The transverse-field Ising model on a sawtooth ring of 5 triangles, at Γ = 3

With Pauli matrices on 10 sites, H = C − Γ Σ Xᵢ and C = Σ J ZᵢZⱼ over 15 bonds:
J = −1 on 1–2, 1–3, 1–9, 1–10, 2–3, 3–4, 3–5, 4–5, 5–6, 5–7, 6–7, 7–8, 7–9, 8–9, 9–10
Bound the lowest energy E₀.

Bounds are rounded outwards (lower ones down, upper ones up), and the values g(b) are rounded down before they are summed. Errors come from the printed bounds.

C is least, −15, in 2 configurations, such as all up. So −15 − 10×3 = −45 ≤ E₀ ≤ −30, the energy with every X = 1. Give each site half of its bonds' energy, of size at most ½Σ|J|. Xᵢ anticommutes with that, so E₀ ≥ −5×√(3² + 1²) − 5×√(3² + 2²) ≥ −33.840.

No off-diagonal element is positive, so E₀ ≥ min Hψ/ψ over configurations, for any ψ > 0 (Barta). Take ψ = r^(C/2) with r = 0.834. If flipping site i raises C by 2bᵢ, then Hψ/ψ = Σ g(bᵢ) with g(b) = −b/2 − 3×0.834ᵇ, which is at least −3.452 at b = 4, −3.087 at 2, −3 at 0, −3.314 at −2, −4.201 at −4. The worst configuration at each value of C:
C | configurations | down spins of the worst | Hψ/ψ
−15 | 2 | {} | 5g(4) + 5g(2) ≥ −32.695
−11 | 10 | {2} | 3g(4) + 6g(2) + g(−2) ≥ −32.192
−7 | 100 | {1} | 2g(4) + 5g(2) + 2g(0) + g(−4) ≥ −32.54
−3 | 260 | {1,4} | g(4) + 4g(2) + 3g(0) + g(−2) + g(−4) ≥ −32.315
1 | 410 | {1,5} | 3g(2) + 5g(0) + 2g(−4) ≥ −32.663
5 | 242 | {1,4,7} | 7g(0) + g(−2) + 2g(−4) ≥ −32.716
So Barta's bound is E₀ ≥ −32.716.

The eigenvector certifies −31.52088 ≤ E₀ ≤ −31.52087. It has mean X ≈ 0.94, and weight ≈ 0.033 on the 2 minima of C. Optimized Barta and Rayleigh bounds, with sizes counted after symmetry, and errors from that upper end relative to the 1.52087 that it gains below −30:
  log ψ ∝ C (1 parameter): −32.702 (78%) and −31.485 (2.4%)
  a weight per bond (2 parameters): −32.572 (69%) and −31.485 (2.4%)
  + ZᵢZⱼ at distance 2 (5 parameters): −31.965 (29%) and −31.5186 (0.15%)
  + all ZᵢZⱼ (7 parameters): −31.736 (14%) and −31.52014 (0.048%)
  + any function of each bᵢ (9 parameters): −31.581 (4.0%) and −31.52073 (<0.01%)
Minimizing ⟨H⟩ subject only to ⟨O†O⟩ ≥ 0 needs no enumeration. It gives −31.608 (5.7%; 23 moments) with O spanned by 1 and single Paulis, −31.608 (5.7%; 45 moments) with bond ZZ too and −31.5232 (0.15%; 257 moments, 0.4 s) with all bond strings.

The two simple lower bounds at other fields, each retuned:
Γ | anticommutation ≥ | r | Barta ≥ | E₀ ≤
0.25 | −15.24 | 0.43 | −15.28 | −15.11
1 | −18.26 | 0.632 | −17.80 | −16.85
10 | −101.24 | 0.9494 | −100.72 | −100.39